Five pairs in 8 uncorrelated levels, with a coupling of finite range in energy

A grain has 8 twofold levels at ε₁, …, ε₈ = 0, 1.4, 2.5, 3.5, 3.7, 5.6, 6.5, 7. With b_i† creating a pair in level i and n_i = b_i†b_i = 0 or 1, H = Σ 2ε_i n_i − Σ G_ij b_i†b_j, where G_ij = 0.6 for |i − j| ≤ 4 and 0 beyond. Bound the lowest energy E of 10 electrons that are all paired (56 states).

Bounds are rounded outwards (lower ones down, upper ones up). Gaps come from the printed numbers.

The best single filling of five levels gives E ≤ 22.2 − 3 = 19.2. Second-order perturbation theory lowers that by 0.6²/3.8 + 0.6²/4.2 + 0.6²/5.6 + 0.6²/6 + … (9 terms) ≈ 0.557, to 18.643, which the bounds below show to be over E. ⟨H⟩ is linear in the positive matrix P_ij = ⟨b_i†b_j⟩ of trace 5, and a single pair's energies are ≥ −1.03, 1.99, 4.28, 6.21, 7.23, …, so E ≥ 5·(−1.03) = −5.15. Yang's cap of 5·4/8 = 5/2 on P's eigenvalues gives E ≥ (5/2)·(−1.03) + (5/2)·1.99 ≥ 2.40.

Projected BCS gives E ≤ 18.330 and diagonalization gives E ≤ 18.291, a gain of 0.909 on the single filling, and gaps are shares of that. Minimizing ⟨H⟩ under more and more conditions that every state obeys (⪰ 0 marks a Gram matrix) gives lower bounds:
(1) P ⪰ 0, ⟨n_i⟩ ≤ 1 and Σ⟨n_i⟩ = 5 (36 moments, 20 ms): E ≥ 5.631, gap 1393%. This optimum has |P(1,2)| = 1.00, above √((1 − ⟨n₁⟩)(1 − ⟨n₂⟩)) = √((1 − 1.00)(1 − 1.00)), which (2) forbids.
(2) Holes, ⟨b_i b_j†⟩ ⪰ 0 (36 moments, 20 ms): E ≥ 18.112, gap 20%.
(3) Positive density matrices for all 28 sets of two levels (64 moments, 90 ms): E ≥ 18.112, no gain to these digits.
(4) ⟨n_i n_j⟩ ⪰ 0 and Σ_j ⟨n_i n_j⟩ = 5⟨n_i⟩ (64 moments, 0.1 s): E ≥ 18.238, gap 5.8%.
(5) The 16 matrices ⟨m b_i†b_j + (1 − m) b_j b_i†⟩ ⪰ 0, with m = n_k or 1 − n_k and i, j ≠ k (64 moments, 0.1 s): E ≥ 18.238, no gain to these digits.
(6) Both halves of (5) separately, with Σ_(k≠i,j) ⟨n_k b_i†b_j⟩ = 4 P_ij for i ≠ j (232 moments, 0.2 s): E ≥ 18.256, gap 3.9%.
At (5), dropping (2) gives 18.213, (3) gives 18.112 and (4) gives 18.165.

Some of the moments at some of these optima (uncertified), beside the trial states':
optimum | (1) | (2) | (4) | (6) | projected BCS | diagonalization
⟨n₁⟩ | 1.00 | 1.00 | 1.00 | 1.00 | 1.00 | 1.00
⟨n₂⟩ | 1.00 | 0.98 | 0.98 | 0.98 | 0.99 | 0.99
⟨n₃⟩ | 1.00 | 0.94 | 0.96 | 0.96 | 0.96 | 0.96
⟨n₄⟩ | 0.99 | 0.85 | 0.91 | 0.91 | 0.91 | 0.91
⟨n₅⟩ | 0.80 | 0.82 | 0.90 | 0.89 | 0.90 | 0.90
⟨n₆⟩ | 0.13 | 0.21 | 0.14 | 0.14 | 0.14 | 0.14
⟨n₇⟩ | 0.05 | 0.13 | 0.07 | 0.07 | 0.06 | 0.06
⟨n₈⟩ | 0.02 | 0.08 | 0.04 | 0.04 | 0.03 | 0.04
P(5,1) | 0.89 | 0.03 | 0.02 | 0.02 | 0.02 | 0.01
P(5,4) | 0.89 | 0.17 | 0.09 | 0.09 | 0.09 | 0.09
P(5,6) | 0.33 | 0.31 | 0.23 | 0.23 | 0.22 | 0.22
P(5,7) | 0.21 | 0.25 | 0.17 | 0.17 | 0.16 | 0.16
P(5,8) | 0.14 | 0.20 | 0.15 | 0.14 | 0.12 | 0.13
P's top eigenvalue | 5.00 | 1.54 | 1.31 | 1.31 | 1.29 | 1.28

In all, E is 18.256 to 18.291, with the lower bound from step (6), whose own certificate isn't printed. Other sectors are bounded by separate runs of step (6) and of the trial states. A single electron added to level 6 blocks it and brings ε = 5.6, for an energy of 24.441 to 24.442, while 5 pairs have 18.256 to 18.291 and 6 have 28.845 to 28.846. The first minus the mean of the other two, an odd–even difference, is 0.872 to 0.892, so an unpaired electron in this level costs energy.